Binary alloy on the spinel cation lattice, with V₁, V₂, V₃, W, ε_A and ε_B

The infinite spinel cation lattice has sites (1,1,−3), (3,−1,−1) of type A and (0,0,0), (2,2,0), (2,0,2), (0,2,2) of type B, repeated with periods (4,4,0), (4,0,4) and (0,4,4), with metric R² = x² + y² + z². Each site has an occupation n = 0 or 1, and H = Σ V nᵢnⱼ + Σ W nᵢnⱼnₖ, counting each pair once, with couplings labelled by symmetry class. A solute atom also costs ε_A on type A and ε_B on type B. A solute atom has n = 1, and a host atom n = 0. W acts on every image of the triangle (0,0,0), (−3,1,1), (0,2,2) (2 per site).

class | R² | example | pairs per site
1 | 8 | (0,0,0) to (2,2,0), B–B | 2
2 | 11 | (−3,1,1) to (0,0,0), A–B | 4
3 | 12 | (−1,3,−1) to (−3,1,1), A–A | 2/3

Bound the least energy per site E₀ at each concentration θ from 0 to 1, for (V₁, V₂, V₃, W, ε_A, ε_B) = (−6, 3, 2, 1, 0, 0), (−4, 2, −2, −1, 4, 0), (4, 1, −3, 1, 0, 4) and (10, −5, 2, −1, 4, 0).

With spatial averages θ = ⟨n⟩, P = ⟨nᵢnⱼ⟩ and T = ⟨nᵢnⱼnₖ⟩, the energy per site is E = 2V₁P₁ + 4V₂P₂ + (2/3)V₃P₃ + 2WT + (1/3)ε_A θ_A + (2/3)ε_B θ_B. An inequality that holds in every state of a small cluster can be averaged over all the cluster's symmetry images. That makes it a linear constraint on these moments in any configuration, periodic or not. Below, a, b, c, … are the values on a cluster's sites, in order, and brackets give the classes of their pairs. Coexisting domains of two structures attain the chord between their points (θ, E). Kanamori's method proves a chord to be E₀ by writing E minus the chord as a sum of nonnegative terms. Overall θ = (θ_A + 2θ_B)/3.

For (−6, 3, 2, 1, 0, 0), E = −12P₁ + 12P₂ + (4/3)P₃ + 2T. A search of periodic cells suggests these structures, with moments (θ_A, θ_B, P₁, P₂, P₃, T):
I: the pure host; (0, 0, 0, 0, 0, 0); θ = 0, E = 0
II: host atoms on type A and solute atoms on type B; (0, 1, 1, 0, 0, 0); θ = 2/3, E = −12
III: host atoms only where x ≡ 3 mod 4 (6-site cell, space group F-43m); (1/2, 1, 1, 1/2, 0, 1/2); θ = 5/6, E = −5
IV: the pure solute; (1, 1, 1, 1, 1, 1); θ = 1, E = 10/3

On the pair a (0,0,0), b (2,2,0) [types BB; in class 1], L₁ = ⟨a(1−b)⟩ = θ_B − P₁ ≥ 0.
Chord I–II is exact, as E + 18θ = 12L₁ + 6θ_A + 12P₂ + (4/3)P₃ + 2T ≥ 0.
On (0,0,0), (−3,1,1) [types BA; in class 2], L₂ = ⟨(1−a)(1−b)⟩ = 1 − θ_A − θ_B + P₂ ≥ 0.
On the triangle a (0,0,0), b (−3,1,1), c (0,2,2) [types BAB; ac in class 1; ab, bc in 2; abc in T], ⟨a(1−b)(1−c) + c(1−a)(1−b)⟩ = 2θ_B − 2P₁ − 2P₂ + 2T, so L₃ = θ_B − P₁ − P₂ + T ≥ 0.
Chord II–III is exact, as E − (42θ − 40) = 14L₂ + 2L₃ + 16(1 − θ_B) + 10(1 − P₁) + (4/3)P₃ ≥ 0.
On (−1,3,−1), (−3,1,1) [types AA; in class 3], L₄ = ⟨(1−a)(1−b)⟩ = 1 − 2θ_A + P₃ ≥ 0.
Chord III–IV is exact, as E − (50θ − 140/3) = 14L₂ + 2L₃ + (4/3)L₄ + (64/3)(1 − θ_B) + 10(1 − P₁) ≥ 0.

The formation energies E − (10/3)θ are −128/9 (II) and −70/9 (III). A linear program at fixed θ also bounds E₀, starting from the range that the one-site moments leave each term alone (Fréchet's inequalities). At the θ of II and III these already give E₀ ≥ −12 and −5, which they attain. The L add nothing there.

For (−4, 2, −2, −1, 4, 0), E = (4/3)θ_A − 8P₁ + 8P₂ − (4/3)P₃ − 2T. The candidates are:
I: θ = 0, E = 0
II: θ = 2/3, E = −8
IV: θ = 1, E = −2

On the sites of L₄, L₅ = ⟨a(1−b)⟩ = θ_A − P₃ ≥ 0.
On (0,0,0), (−3,1,1), (0,2,2) [types BAB; ab, bc in class 2; abc in T], ⟨ab(1−c) + bc(1−a)⟩ = 2P₂ − 2T, so L₆ = P₂ − T ≥ 0.
Chord I–II is exact, as E + 12θ = 8L₁ + (4/3)L₅ + 2L₆ + 4θ_A + 6P₂ ≥ 0.
Chord II–IV is exact, as E − (18θ − 20) = 6L₂ + (4/3)L₅ + 2L₆ + 6(1 − θ_B) + 8(1 − P₁) ≥ 0.

For (4, 1, −3, 1, 0, 4), E = (8/3)θ_B + 8P₁ + 4P₂ − 2P₃ + 2T. The candidates are:
I: θ = 0, E = 0
V: solute atoms on type A and host atoms on type B; (1, 0, 0, 0, 1, 0); θ = 1/3, E = −2
VI: solute atoms only where x + y − z ≡ 3, 4, 5 mod 8 (6-site cell, space group R-3m); (1, 1/4, 0, 1/4, 1, 0); θ = 1/2, E = −1/3
VII: host atoms only where x ≡ 0 mod 4 (6-site cell, space group Imma); (1, 1/2, 1/6, 1/2, 1, 1/6); θ = 2/3, E = 3
VIII: host atoms only where x + y + z ≡ 0 mod 8 (6-site cell, space group R-3m); (1, 3/4, 1/2, 3/4, 1, 1/2); θ = 5/6, E = 8
IV: θ = 1, E = 44/3

Chord I–V is exact, as E + 6θ = 2L₅ + (20/3)θ_B + 8P₁ + 4P₂ + 2T ≥ 0.
Chord V–VI is exact, as E − (10θ − 16/3) = 4L₂ + (2/3)L₅ + 8P₁ + (4/3)(1 − P₃) + 2T ≥ 0.
On the regular tetrahedron a (0,0,0), b (2,2,0), c (2,0,2), d (0,2,2) [types BBBB; all pairs in class 1], the integer N = a+b+c+d has ⟨N⟩ = 4θ_B and ⟨N²⟩ = 4θ_B + 12P₁, so (N−1)(N−2) ≥ 0 gives L₇ = 1 − 4θ_B + 6P₁ ≥ 0.
Chord VI–VII is exact, as E − (20θ − 31/3) = 6L₂ + 2L₃ + (5/3)L₇ + (2/3)(1 − θ_A) + 2(1 − P₃) ≥ 0.
On the sites of L₇, N = a+b+c+d has ⟨N⟩ = 4θ_B and ⟨N²⟩ = 4θ_B + 12P₁, so (N−2)(N−3) ≥ 0 gives L₈ = 3 − 8θ_B + 6P₁ ≥ 0.
Chord VII–VIII is exact, as E − (30θ − 17) = 6L₂ + 2L₃ + (5/3)L₈ + 4(1 − θ_A) + 2(1 − P₃) ≥ 0.
On the sites of L₁, L₉ = ⟨(1−a)(1−b)⟩ = 1 − 2θ_B + P₁ ≥ 0.
Chord VIII–IV is exact, as E − (40θ − 76/3) = 6L₂ + 2L₃ + 10L₉ + (22/3)(1 − θ_A) + 2(1 − P₃) ≥ 0.
The formation energies E − (44/3)θ are −62/9 (V), −23/3 (VI), −61/9 (VII) and −38/9 (VIII).

For (10, −5, 2, −1, 4, 0), E = (4/3)θ_A + 20P₁ − 20P₂ + (4/3)P₃ − 2T. The candidates are:
I: θ = 0, E = 0
IX: solute atoms only where 5x − 3y + z ≡ 1, 7, 9, 15, 20 mod 24 (18-site cell, space group C2/m); (2/3, 1/4, 0, 2/9, 1/2, 0); θ = 7/18, E = −26/9
X: host atoms only at (2,0,−6), (0,2,−6), (1,1,−3), (0,−2,−2), (−2,0,−2), (2,4,−2), (6,−2,0), (0,0,0), (8,0,0), (−6,2,0), (2,2,0), (0,8,0), (0,−6,2), (−6,0,2), (−5,3,3), (4,0,4), (−2,2,4), (0,4,4), (0,−2,6), (0,0,8), with periods (8,−4,4), (4,8,−4), (−4,4,8) (42-site cell, space group R-3); (6/7, 5/14, 1/14, 5/14, 3/4, 1/14); θ = 11/21, E = −26/7
VII: θ = 2/3, E = −13/3
VIII: θ = 5/6, E = −10/3
IV: θ = 1, E = 2/3

On (0,0,0), (−3,1,1), (0,2,2) [types BAB; ac in class 1; abc in T], L₁₀ = ⟨ac(1−b)⟩ = P₁ − T ≥ 0.
On the tetrahedron a (3,−1,−1), b (0,0,0), c (2,2,0), d (2,0,2) [types ABBB; bc, bd, cd in 1; ab, ac, ad in 2], N = b+c+d−a has ⟨N⟩ = −θ_A + 3θ_B and ⟨N²⟩ = θ_A + 3θ_B + 6P₁ − 6P₂, so N(N−1) ≥ 0 gives L₁₁ = θ_A + 3P₁ − 3P₂ ≥ 0.
On a (2,−2,−4), b (4,0,−4), c (5,−3,−3), d (1,1,−3), e (2,−4,−2), f (0,−2,−2), g (6,0,−2), k (4,2,−2), l (3,−1,−1), m (4,−4,0), o (6,−2,0), p (0,0,0), r (2,2,0), s (1,−3,1), t (5,1,1), u (4,−2,2), v (2,0,2) [types BBAABBBBABBBBAABB], add these lines, whose means follow the arrows:
  2(a + b + e + f + g + k + m + o + p + r + u + v) → 24θ_B
  −(ac + ad + al + bc + bd + bl + ce + cg + cm + co + df + dk + dp + dr + el + es + fl + fs + gl + gt + kl + kt + lm + lo + lp + lr + lu + lv + ms + ot + ps + rt + su + sv + tu + tv) → −36P₂
  cl + dl + ls + lt → 4P₃
  abl + ace + adf + bcg + bdk + cmo + dpr + efs + elm + flp + gkt + glo + klr + luv + msu + otu + psv + rtv → 18T
Over 2¹⁷ states the least sum is 0, so L₁₂ = 12θ_B − 18P₂ + 2P₃ + 9T ≥ 0.
On the sites of L₁₂, add:
  2l → 2θ_A
  4(a + b + e + f + g + k + m + o + p + r + u + v) → 48θ_B
  2(ae + af + bg + bk + ef + gk + mo + mu + ou + pr + pv + rv) → 24P₁
  −2(ac + ad + bc + bd + ce + cg + cm + co + df + dk + dp + dr + es + fs + gt + kt + ms + ot + ps + rt + su + sv + tu + tv) − 4(al + bl + el + fl + gl + kl + lm + lo + lp + lr + lu + lv) → −96P₂
  4(cl + dl + ls + lt) → 16P₃
  2(abl + elm + flp + glo + klr + luv) + ace + adf + bcg + bdk + cmo + dpr + efs + gkt + msu + otu + psv + rtv → 24T
Over 2¹⁷ states the least sum is 0, so L₁₃ = θ_A + 24θ_B + 12P₁ − 48P₂ + 8P₃ + 12T ≥ 0.
Chord I–IX is exact, as E + (52/7)θ = (104/21)L₁₀ + (232/63)L₁₁ + (10/63)L₁₂ + (8/63)L₁₃ + (52/21)P₁ ≥ 0.
Chord IX–X is exact, as E − (−(104/17)θ − 26/51) = (26/51)L₇ + (104/17)L₁₀ + (56/17)L₁₁ + (6/17)L₁₂ + (4/51)L₁₃ ≥ 0.
On a (−2,−2,0), b (0,0,0), c (1,−3,1), d (−3,1,1), e (2,0,2), f (0,2,2), g (−1,−1,3) [types BBAABBA], add:
  2(a + b) + e + f → 6θ_B
  ef → P₁
  −(ac + ad + ag + bc + bd + ce + df + eg + fg) − 2bg → −11P₂
  cg + dg → 2P₃
  abg + bce + bdf → 3T
Over 2⁷ states the least sum is 0, so L₁₄ = 6θ_B + P₁ − 11P₂ + 2P₃ + 3T ≥ 0.
Chord X–VII is not proved: E − (−(13/3)θ − 133/90) = (58/15)L₃ + (14/15)L₄ + (49/90)L₇ + (97/15)L₁₀ + (209/45)L₁₁ + (1/5)L₁₄ ≥ 0 falls 1/30 short, at moments (9/10, 2/5, 1/10, 2/5, 4/5, 1/10) for which no structure was found.
On a (3,−1,−1), b (0,0,0), c (2,2,0), d (2,0,2), e (0,2,2) [types ABBBB], add:
  a → θ_A
  −(b + c + d) − 2e → −5θ_B
  bc + bd + be + cd + ce + de → 6P₁
  −(ab + ac + ad) → −3P₂
Over 2⁵ states the least sum is −2, so L₁₅ = 2 + θ_A − 5θ_B + 6P₁ − 3P₂ ≥ 0.
Chord VII–VIII is exact, as E − (6θ − 25/3) = 14L₃ + (4/3)L₄ + L₈ + 16L₁₀ + 2L₁₅ ≥ 0.
Chord VIII–IV is exact, as E − (24θ − 70/3) = 20L₃ + (4/3)L₄ + 18L₉ + 22L₁₀ + 4(1 − θ_A) ≥ 0.
The formation energies E − (2/3)θ are −85/27 (IX), −256/63 (X), −43/9 (VII) and −35/9 (VIII). At θ = 2/3 the linear program's bound, with Fréchet's inequalities always kept, drops from −13/3 to −5 without L₁₀. No other single L matters there.

The searches whose results were kept took 2 s.